A gap by homotopy, when a simple bound is too crude: two N–H σ bonds and two lone pairs of fluoramine with the three bonds at N each 16° out of plane

Fluoramine (FH₂N, SMILES NF), with the three bonds at N each 16° out of plane. Bond lengths in Å: N–H3, N–H4 1.02. We keep 8 electrons in 6 delocalized RHF/cc-pVDZ orbitals, named by their main parts, and freeze the other 10. Filled in the mean field: 1 = σ(N–H3) + σ(N–H4) + sp(N), 2 = σ(N–H3) − σ(N–H4) + p(F), 3 = σ(N–H3) − σ(N–H4) − p(F), 4 = sp(N). Empty: 5 = σ*(N–H3) + σ*(N–H4), 6 = σ*(N–H3) − σ*(N–H4).
H = Σ h_pq E_pq + ½ Σ (pq|rs) (E_pq E_rs − δ_qr E_ps), where E_pq = a†_p↑ a_q↑ + a†_p↓ a_q↓. It is defined by these rounded integrals, in millihartree, with h_pq = h_qp and (pq|rs) = (qp|rs) = (rs|pq). Any others are small, and are set to zero.
h11 = −4527, h22 = −3892, h33 = −3548, h44 = −3961, h55 = −3003, h66 = −3138, h14 = −27, h15 = −581, h23 = −270, h26 = −532, h36 = −352, h45 = 188
(11|11) = 676, (11|22) = 502, (11|33) = 409, (11|44) = 597, (11|55) = 561, (11|66) = 576, (22|22) = 506, (22|33) = 507, (22|44) = 474, (22|55) = 437, (22|66) = 481, (33|33) = 602, (33|44) = 398, (33|55) = 365, (33|66) = 396, (44|44) = 678, (44|55) = 481, (44|66) = 540, (55|55) = 526, (55|66) = 517, (66|66) = 581
(12|12) = 100, (13|13) = 58, (14|14) = 97, (15|15) = 104, (16|16) = 53, (23|23) = 201, (24|24) = 20, (25|25) = 42, (26|26) = 90, (34|34) = 10, (35|35) = 29, (36|36) = 51, (45|45) = 34, (46|46) = 34, (56|56) = 120
(11|14) = −17, (11|15) = 125, (11|23) = 149, (11|26) = 86, (11|36) = 44, (11|45) = −33, (22|14) = −6, (22|15) = 58, (22|23) = −4, (22|26) = 61, (22|36) = 50, (22|45) = −21, (33|14) = −5, (33|15) = 40, (33|23) = −136, (33|26) = 30, (33|36) = 54, (33|45) = −17, (44|14) = 56, (44|15) = 119, (44|23) = 101, (44|26) = 120, (44|36) = 72, (44|45) = −35, (55|14) = −41, (55|15) = 68, (55|23) = 121, (55|26) = 30, (55|36) = 4, (55|45) = −21, (66|14) = 1, (66|15) = 65, (66|23) = 129, (66|26) = 78, (66|36) = 37, (66|45) = −14
(12|13) = 75, (12|16) = 9, (12|24) = −6, (12|25) = −28, (12|34) = −6, (12|35) = −23, (12|46) = 37, (12|56) = 91, (13|16) = 3, (13|24) = −5, (13|25) = −22, (13|34) = −5, (13|35) = −19, (13|46) = 28, (13|56) = 71, (14|15) = −2, (14|23) = −6, (14|26) = 31, (14|36) = 23, (14|45) = 25, (15|23) = 19, (15|26) = 71, (15|36) = 53, (15|45) = −37, (16|24) = 16, (16|25) = 36, (16|34) = 12, (16|35) = 30, (16|46) = 3, (16|56) = −22, (23|26) = 26, (23|36) = −18, (23|45) = 1, (24|25) = 7, (24|34) = 14, (24|35) = 7, (24|46) = 11, (24|56) = −16, (25|34) = 7, (25|35) = 34, (25|46) = −17, (25|56) = −50, (26|36) = 62, (26|45) = −25, (34|35) = 6, (34|46) = 6, (34|56) = −13, (35|46) = −14, (35|56) = −43, (36|45) = −19, (46|56) = 36

The aim is a proved window on the lowest singlet level of one symmetry, starting from an operator below H whose levels can be written down. The exact low levels and their states were computed first, by diagonalization. No proof relies on them, but they were used to pose the problem, and help to choose the symmetry, where to start, which bounds to try or keep and when to stop. A ket such as |222ud0⟩ is the normalized, spin-adapted configuration with those occupations n1, n2, …, where u and d are single electrons that raise and lower the running spin by ½ (Condon–Shortley phases, creators in orbital order). Numbers are shown rounded, so 0.00 need not be exactly zero, and bounds are rounded outwards. Any number whose inputs aren't all shown comes from unrounded values, and a list of the lowest or largest may stop within a tie.

Setting up
Every term of H conserves the parity of n2 + n3 + n6. E₁ ≤ E₂ ≤ … are the levels of H on the 57 singlet configurations of 8 electrons with n2 + n3 + n6 even.
Measure energies from ⟨222200|H|222200⟩ = −18818. The mean field of |222200⟩, F_pq = h_pq + Σ_r n_r [(pq|rr) − ½(pr|rq)], has F11 = −1090, F22 = −741, F33 = −587, F44 = −472, F55 = 476 and F66 = 620, with the rest at most 1 in size.
The lowest diagonal energies:
  |222200⟩ at 0
  ⟨222ud0|H|222ud0⟩ = F55 − F44 − (44|55) + 2(45|45) = 476 + 472 − 481 + 2·34 = 535
  ⟨22u20d|H|22u20d⟩ = F66 − F33 − (33|66) + 2(36|36) = 620 + 587 − 396 + 2·51 = 913
  |2u220d⟩ at 1060, |u222d0⟩ at 1213

A trial state for E₁
Let ψ be the normalized lowest state in a trial space of selected configurations, with the mean μ (an upper bound), the residual r = (H − μ)ψ and the variance σ² = |r|². Select |222200⟩. Then μ = 0.0 and σ² = 68700. Adding a configuration f, with residual r and Δ = H_ff − μ, should lower μ by the second-order gain √(Δ²/4 + r²) − Δ/2 ≈ r²/Δ. Each addition cancels its share of σ², but brings new residuals.
Candidates to add:
  |2ud202⟩: r = −88, Δ = 2244, gain 3.4, share 11%
  |202202⟩: r = 90, Δ = 2065, gain 3.9, share 12%
  |u22d20⟩: r = 52, Δ = 1788, gain 1.5, share 4%
  |u2d2ud⟩: r = −83, Δ = 2097.5, gain 3.3, share 10%
  |uu22dd⟩: r = −60.6, Δ = 2104.5, gain 1.7, share 5%
  |ud22ud⟩: r = −107, Δ = 2255.5, gain 5.1, share 17%
  |022220⟩: r = 104, Δ = 2298, gain 4.7, share 16%
Add all but |u22d20⟩ and |uu22dd⟩, the best five of these for μ. Then μ = −23.2 and σ² = 22200. If the first level is E and the second is at least β > μ, then ⟨(H − E)(H − β)⟩ ≥ 0 gives Temple's bound E ≥ μ − σ²/(β − μ), whose last term is the loss.

Dropping every square
For any occupations ν, put ρ_pp = n_p − ν_p and, for p < q, ρ_pq = E_pq + E_qp. With a and b running over these pairs, H = c + Σ u_a ρ_a + W, where W = ½ Σ (a|b) ρ_a ρ_b and u_pq = h_pq + Σ_r [ν_r (pq|rr) − ½(pr|rq)]. Any part of W with a positive definite matrix is a sum of squares and can be dropped, as in Onsager's argument.
Take ν from |222200⟩, so that u_pq = F_pq + ½ Σ_r (ν_r − 1)(pr|rq):
  u11 = −1090 + ½(676 + 100 + 58 + 97 − 104 − 53) = −703
  u22 = −741 + ½(100 + 506 + 201 + 20 − 42 − 90) = −393.5
  u33 = −587 + ½(58 + 201 + 602 + 10 − 29 − 51) = −191.5
  u44 = −472 + ½(97 + 20 + 10 + 678 − 34 − 34) = −103.5
  u55 = 476 + ½(104 + 42 + 29 + 34 − 526 − 120) = 257.5
  u66 = 620 + ½(53 + 90 + 51 + 34 − 120 − 581) = 383.5
  u14 = 1 + ½(−17 − 6 − 5 + 56 + 37 − 3) = 32
  u15 = 0 + ½(125 − 28 − 19 + 25 − 68 + 22) = 28.5
  u23 = 1 + ½(75 − 4 − 136 + 14 − 34 − 62) = −72.5
  u36 = −1 + ½(3 + 26 + 54 + 6 + 43 − 37) = 46.5
  u26 = 16.5, u45 = −19.5
There W has the mean ½ Σ (pq|pq)⟨ρ_pq²⟩ = 104 + 53 + 42 + 90 + 29 + 51 + 34 + 34 = 437, so c = −437. The rounded matrix (a|b) is positive definite, by an exact check, once 0.5 is added to each (pq|pq) with p < q. As ρ_pq² ≤ 4, this shows that W ≥ −½·0.5·4·15 = −15. That leaves the one-electron operator 2331 + Σ u_pq E_pq. Rotating the orbitals within each symmetry to diagonalize u turns its diagonal into −705.6, −418.0, −170.9, −102.7, 259.3 and 387.4. The lowest fillings in this sector:
  222200, one singlet: 2331 − 2·705.6 − 2·418.0 − 2·170.9 − 2·102.7 = −463.4
  222110, one singlet: −463.4 + 102.7 + 259.3 = −101.4
  221201, one singlet: −463.36 + 170.93 + 387.38 = 94.95
  222020, one singlet: −463.4 + 2·102.7 + 2·259.3 = 260.6
  212201, one singlet: −463.36 + 417.96 + 387.38 = 341.98
  220220, one singlet: −463.4 + 2·170.93 + 2·259.3 = 397.1
So E₁ ≥ −464, E₂ ≥ −102, E₄ ≥ 260 and E₅ ≥ 341. With β = −102, which isn't above μ, there's no bound yet.

Putting the squares back gradually
Call that one-electron operator B. As V = H − B ≥ 0, every level of H(s) = B + sV rises with s. So start from a level of B that is high enough, and raise s, so that the level below rises towards it. A lower bound on that level there holds for all larger s, which leaves one level fewer to follow (Goerisch's and Plum's homotopy).
The eigenvalues θ₁ ≤ θ₂ ≤ … of H in a trial space of selected configurations (Ritz values) bound the levels from above. Their unit vectors φ_k, with the largest coefficient positive, have residuals r_k = (H − θ_k)φ_k outside that space. Lehmann's bound is Temple's for m states at once. If level m + 1 is at least β > θ_m, then levels 1 to m are at least the eigenvalues, in order, of the matrix L_kl = θ_k δ_kl − r_k·r_l/√((β − θ_k)(β − θ_l)). For every s, select the 45 configurations with at most three electrons moved from |222200⟩. Each bound is L's top eigenvalue. At each stage, scan all the remaining s up to 1, in steps of 0.02, and take the one with the highest bound plus 15s, which favours long steps. The rows show that s, up to two others near it and the one nearest the estimate. The homotopy was run from each of B's levels 3 to 8, in each of two trial spaces. The run below was picked, among those of at most four stages that raise s at least twice, for a wide gap at a low cost. A run with more stages reached β = 323 (computed).
At s = 0, θ₄ = 261 belongs to 0.99|222020⟩ − 0.11|22u02d⟩ + …, in which ⟨V⟩ = 1049. So it should reach β = 341 near s = 80/1049 = 0.08. From the scan:
  s = 0.02: θ₄ = 281.5, L44 = 281.5 − 31.7/59.5 = 281.0, level 4 ≥ 281
  s = 0.06: θ₄ = 322.7, L44 = 322.7 − 55.6/18.3 = 319.7, level 4 ≥ 319
  s = 0.08: θ₄ = 343.0, too far
  s = 0.1: θ₄ = 363.1, too far
Take s = 0.06, so E₄ ≥ 319.
At s = 0.06, θ₃ = 145 belongs to 0.94|22u20d⟩ − 0.30|2u220d⟩ + …, in which ⟨V⟩ = 834. So it should reach β = 319 near s = 0.06 + 174/834 = 0.27. From the scan:
  s = 0.18: θ₃ = 244.3, L33 = 244.3 − 8.39/74.7 = 244.2, level 3 ≥ 244
  s = 0.26: θ₃ = 309.1, L33 = 309.06 − 13.4/9.94 = 307.7, level 3 ≥ 307
  s = 0.28: θ₃ = 325.1, too far
Take s = 0.26, so E₃ ≥ 307.
At s = 0.26, θ₂ = 66 belongs to 0.99|222ud0⟩ + 0.05|u222d0⟩ + …, in which ⟨V⟩ = 616. So it should reach β = 307 near s = 0.26 + 241/616 = 0.65. From the scan:
  s = 0.6: θ₂ = 265.4, L22 = 265.4 − 195/41.6 = 260.7, level 2 ≥ 260
  s = 0.64: θ₂ = 287.8, L22 = 287.8 − 271/19.2 = 273.7, level 2 ≥ 273
  s = 0.66: θ₂ = 298.8, L22 = 298.84 − 315/8.16 = 260.2, level 2 ≥ 260
  s = 0.68: θ₂ = 309.9, too far
Take s = 0.64, so E₂ ≥ 273.

Closing the window on E₁
With β = 273, E₁ ≥ −23.2 − 22200/296 = −99. From here, aim for a window of at most 2 on E₁.

Improving the trial state for E₁
The largest |r| are 67 on |220202⟩, 54 on |u22d20⟩ and 49 on |022202⟩. Totals above each cut:
  above 50: two configurations, gain 3.7, share 33%
  above 30: 10 configurations, gain 10, share 89%
  above 10: 15 configurations, gain 12, share 98%
  above 5: 20 configurations, gain 12, share 99.5%
This step's goal is to bring the window on E₁ below 1.8. Of the cuts on |r| that were tried (50, 30, 20 and 10), take the highest that meets the goal. Add all above 10, and then any whose new residuals are above it, which takes the trial space from six to 22 configurations. Then μ = −35.81 and σ² = 536. So E₁ ≥ −35.807 − 536/309 = −37.55.

Result
So E₁ lies in [−37.55, −35.8], a window of 1.75. Diagonalization gives E₁ = −36.028 and E₂ = 480 (computed).

A second case: one N–F σ bond and two N–H σ bonds of fluoramine with the three bonds at N each 40° out of plane

Fluoramine (FH₂N, SMILES NF), with the three bonds at N each 40° out of plane. Bond lengths in Å: N–F 1.40; N–H3, N–H4 1.02. We keep 6 electrons in 6 delocalized RHF/cc-pVDZ orbitals, named by their main parts, and freeze the other 12. Filled in the mean field: 1 = σ(N–F) + σ(N–H3) + σ(N–H4), 2 = σ(N–F) − σ(N–H3) − σ(N–H4), 3 = σ(N–H3) − σ(N–H4). Empty: 4 = σ*(N–F), 5 = σ*(N–H3) − σ*(N–H4), 6 = σ*(N–F) + σ*(N–H3) + σ*(N–H4).
Now H has these integrals:
h11 = −4010, h22 = −3367, h33 = −3252, h44 = −2820, h55 = −2406, h66 = −2486, h12 = 45, h14 = −134, h16 = −447, h24 = −193, h26 = 217, h35 = −310, h46 = −135
(11|11) = 697, (11|22) = 606, (11|33) = 566, (11|44) = 599, (11|55) = 523, (11|66) = 572, (22|22) = 592, (22|33) = 508, (22|44) = 584, (22|55) = 476, (22|66) = 502, (33|33) = 610, (33|44) = 519, (33|55) = 565, (33|66) = 538, (44|44) = 650, (44|55) = 488, (44|66) = 500, (55|55) = 563, (55|66) = 525, (66|66) = 558
(12|12) = 163, (13|13) = 91, (14|14) = 77, (15|15) = 34, (16|16) = 107, (23|23) = 52, (24|24) = 149, (25|25) = 29, (26|26) = 53, (34|34) = 24, (35|35) = 136, (36|36) = 50, (45|45) = 21, (46|46) = 49, (56|56) = 100
(11|12) = 19, (11|14) = 20, (11|16) = 108, (11|24) = −5, (11|26) = −57, (11|35) = 53, (11|46) = 52, (22|12) = 34, (22|14) = −31, (22|16) = 63, (22|24) = −10, (22|26) = −66, (22|35) = 50, (22|46) = 34, (33|12) = −77, (33|14) = 53, (33|16) = 92, (33|24) = 81, (33|26) = −25, (33|35) = 75, (33|46) = −3, (44|12) = 61, (44|14) = −9, (44|16) = 94, (44|24) = 29, (44|26) = −76, (44|35) = 113, (44|46) = 55, (55|12) = −72, (55|14) = 52, (55|16) = 62, (55|24) = 69, (55|26) = −4, (55|35) = 45, (55|46) = −12, (66|12) = −68, (66|14) = 44, (66|16) = 98, (66|24) = 53, (66|26) = −29, (66|35) = 30, (66|46) = 3
(12|14) = −46, (12|16) = −32, (12|24) = −99, (12|26) = −17, (12|35) = 20, (12|46) = 67, (13|15) = −11, (13|23) = −56, (13|25) = 27, (13|34) = 28, (13|36) = −12, (13|45) = −9, (13|56) = 79, (14|16) = 40, (14|24) = 64, (14|26) = 30, (14|35) = 13, (14|46) = −2, (15|23) = 17, (15|25) = −24, (15|34) = −4, (15|36) = 38, (15|45) = 18, (15|56) = −29, (16|24) = 71, (16|26) = −39, (16|35) = 80, (16|46) = 15, (23|25) = −17, (23|34) = −5, (23|36) = 18, (23|45) = 20, (23|56) = −57, (24|35) = 60, (24|46) = −39, (25|34) = 17, (25|36) = −30, (25|45) = −6, (25|56) = 39, (26|35) = −50, (26|46) = −11, (34|36) = −9, (34|45) = 8, (34|56) = 26, (35|46) = 26, (36|45) = 18, (36|56) = −37, (45|56) = −21

The aim is a proved window on the lowest singlet level of one symmetry, starting from an operator below H whose levels can be written down. Again the exact levels and states were used to pose the problem, and help to choose the symmetry, where to start, which bounds to try or keep and when to stop.

Setting up
Every term of H conserves the parity of n3 + n5. E₁ ≤ E₂ ≤ … are the levels of H on the 95 singlet configurations of 6 electrons with n3 + n5 even.
Measure energies from ⟨222000|H|222000⟩ = 2h11 + 2h22 + 2h33 + (11|11) + (22|22) + (33|33) + 4(11|22) + 4(11|33) + 4(22|33) − 2(12|12) − 2(13|13) − 2(23|23) = −2·4010 − 2·3367 − 2·3252 + 697 + 592 + 610 + 4·606 + 4·566 + 4·508 − 2·163 − 2·91 − 2·52 = −13251. The mean field of |222000⟩ has F11 = −1223, F22 = −762, F33 = −637, F44 = 334, F55 = 523 and F66 = 528, with the rest at most 1 in size.
The lowest diagonal energies:
  |222000⟩ at 0
  ⟨2u2d00|H|2u2d00⟩ = F44 − F22 − (22|44) + 2(24|24) = 334 + 762 − 584 + 2·149 = 810
  ⟨22u0d0|H|22u0d0⟩ = F55 − F33 − (33|55) + 2(35|35) = 523 + 637 − 565 + 2·136 = 867
  ⟨2u200d|H|2u200d⟩ = F66 − F22 − (22|66) + 2(26|26) = 528 + 762 − 502 + 2·53 = 894

A trial state for E₁
Select |222000⟩. Then μ = 0.0 and σ² = 136000.
Candidates to add:
  |220020⟩: r = 136, Δ = 1505, gain 12, share 14%
  |2udud0⟩: r = −77, Δ = 1350, gain 4.4, share 4%
  |2ud0ud⟩: r = 80, Δ = 1688, gain 3.8, share 5%
  |202200⟩: r = 149, Δ = 1396, gain 16, share 16%
  |u2d0ud⟩: r = −118, Δ = 2158.5, gain 6.4, share 10%
  |ud2200⟩: r = −90.5, Δ = 1932, gain 4.2, share 6%
  |ud2u0d⟩: r = −101, Δ = 2101, gain 4.8, share 7.5%
  |022002⟩: r = 107, Δ = 2683, gain 4.3, share 8%
Add all but |2udud0⟩ and |2ud0ud⟩, the best six of these for μ. Then μ = −49.0 and σ² = 42400. Choosing by gain gives μ = −48.7, σ² = 42600.

Dropping every square
Take ν from |222000⟩, so that u_pq = F_pq + ½ Σ_r (ν_r − 1)(pr|rq):
  u11 = −1223 + ½(697 + 163 + 91 − 77 − 34 − 107) = −856.5
  u22 = −762 + ½(163 + 592 + 52 − 149 − 29 − 53) = −474
  u33 = −637 + ½(91 + 52 + 610 − 24 − 136 − 50) = −365.5
  u44 = 334 + ½(77 + 149 + 24 − 650 − 21 − 49) = 99
  u55 = 523 + ½(34 + 29 + 136 − 21 − 563 − 100) = 280.5
  u66 = 528 + ½(107 + 53 + 50 − 49 − 100 − 558) = 279.5
  u14 = 1 + ½(20 − 99 + 28 + 9 − 18 − 15) = −36.5
  u24 = 0 + ½(−46 − 10 − 5 − 29 + 6 + 11) = −36.5
  u26 = 1 + ½(−32 − 66 + 18 + 39 − 39 + 29) = −24.5
  u12 = −2, u16 = 6, u35 = 14.5, u46 = −3
There W has the mean ½ Σ (pq|pq)⟨ρ_pq²⟩ = 77 + 34 + 107 + 149 + 29 + 53 + 24 + 136 + 50 = 659, so c = −659. The matrix (a|b) is positive definite, by an exact check, so W ≥ 0. That leaves the one-electron operator 2733 + Σ u_pq E_pq. Rotating the orbitals within each symmetry to diagonalize u turns its diagonal into −858.0, −477.1, −365.8, 102.7, 280.8 and 280.4. The lowest fillings in this sector:
  222000, one singlet: 2733 − 2·857.95 − 2·477.1 − 2·365.8 = −668.7
  212100, one singlet: −668.7 + 477.074 + 102.674 = −88.95
  221010, one singlet: −668.7 + 365.825 + 280.825 = −22.05
  212001, one singlet: −668.7 + 477.07 + 280.35 = 88.7
  220200, one singlet: −668.7 + 2·365.8 + 2·102.7 = 268.3
  122100, one singlet: −668.7 + 857.95 + 102.67 = 291.9
  220101, one singlet: −668.7 + 2·365.83 + 102.67 + 280.35 = 445.98
  122001, one singlet: −668.7 + 857.95 + 280.35 = 469.6
So E₁ ≥ −669, E₂ ≥ −89, E₆ ≥ 291 and E₇ ≥ 445. With β = −89, which isn't above μ, there's no bound yet.

Putting the squares back gradually
For every s, select the 64 configurations with at most three electrons moved from |222000⟩. The homotopy was run from each of B's levels 3 to 8, in each of three trial spaces. The run below was picked, among those of at most four stages that raise s at least twice, for a wide gap at a low cost. A run with more stages reached β = 386 (computed).
At s = 0, θ₆ = 292 belongs to 0.99|u22d00⟩ − 0.06|ud2200⟩ + …, in which ⟨V⟩ = 826. So it should reach β = 445 near s = 153/826 = 0.19. From the scan:
  s = 0.14: θ₆ = 407.6, L66 = 407.65 − 66.3/37.35 = 405.9, the other entries lift the top eigenvalue to 406.2, level 6 ≥ 406
  s = 0.18: θ₆ = 441.3, L66 = 441.34 − 181.6/3.66 = 391.7, the other entries lift the top eigenvalue to 425.8, level 6 ≥ 425
  s = 0.2: θ₆ = 458.3, too far
Take s = 0.18, so E₆ ≥ 425. There θ₅ = 423.2 leaves no room for another step, but the same matrix gives E₅ ≥ 368.
At s = 0.18, θ₄ = 235 belongs to 0.99|2u200d⟩ − 0.09|22u0d0⟩ + …, in which ⟨V⟩ = 801. So it should reach β = 368 near s = 0.18 + 133/801 = 0.35. From the scan:
  s = 0.22: θ₄ = 267.1, L44 = 267.1 − 19.3/101 = 266.9, level 4 ≥ 266
  s = 0.28: θ₄ = 314.6, L44 = 314.62 − 40.4/53.4 = 313.9, level 4 ≥ 313
  s = 0.34: θ₄ = 361.8, L44 = 361.76 − 81.4/6.24 = 348.7, level 4 ≥ 348
Take s = 0.34, so E₄ ≥ 348.
At s = 0.34, θ₃ = 279 belongs to 0.91|22u0d0⟩ + 0.32|2u2d00⟩ + …, in which ⟨V⟩ = 849. So it should reach β = 348 near s = 0.34 + 69/849 = 0.42. From the scan:
  s = 0.38: θ₃ = 313.1, L33 = 313.1 − 153/34.9 = 308.7, level 3 ≥ 308
  s = 0.4: θ₃ = 329.7, L33 = 329.7 − 182/18.3 = 319.8, level 3 ≥ 319
  s = 0.42: θ₃ = 346.3, L33 = 346.29985 − 214.47/1.70015 = 220.15, the other entries lift the top eigenvalue to 255.1, level 3 ≥ 255
Take s = 0.4, so E₃ ≥ 319.
At s = 0.4, θ₂ = 241 belongs to 0.91|2u2d00⟩ − 0.37|22u0d0⟩ + …, in which ⟨V⟩ = 773. So it should reach β = 319 near s = 0.4 + 78/773 = 0.50. From the scan:
  s = 0.4: θ₂ = 241.1, L22 = 241.1 − 142/77.9 = 239.3, level 2 ≥ 239
  s = 0.42: θ₂ = 256.5, L22 = 256.52 − 166/62.5 = 253.9, level 2 ≥ 253
  s = 0.48: θ₂ = 302.4, L22 = 302.4 − 255/16.6 = 287.0, level 2 ≥ 287
  s = 0.5: θ₂ = 317.6, L22 = 317.5611 − 292.13/1.4389 = 114.5, level 2 ≥ 114
Take s = 0.48, so E₂ ≥ 287.

Closing the window on E₁
With β = 287, E₁ ≥ −49.0 − 42400/336 = −176. From here, aim for a window of at most 10 on E₁.

Improving the trial state for E₁
The largest |r| are 84 on |2ud0ud⟩, 75 on |2udud0⟩ and 65 on |022200⟩. Totals above each cut:
  above 30: 10 configurations, gain 18, share 79%
  above 20: 20 configurations, gain 21, share 94%
  above 10: 27 configurations, gain 22, share 98%
  above 5: 44 configurations, gain 22, share 99.6%
This step's goal is to bring the window on E₁ below 9.2. Of the cuts on |r| that were tried (50, 30, 20 and 10), take the highest that meets the goal. Add all above 10, and then any whose new residuals are above it, which takes the trial space from seven to 46 configurations. Then μ = −70.98 and σ² = 804. So E₁ ≥ −70.98 − 804/358 = −73.23.

Result
So E₁ lies in [−73.23, −70.98], a window of 2.25. Diagonalization gives E₁ = −71.268 and E₂ = 679 (computed).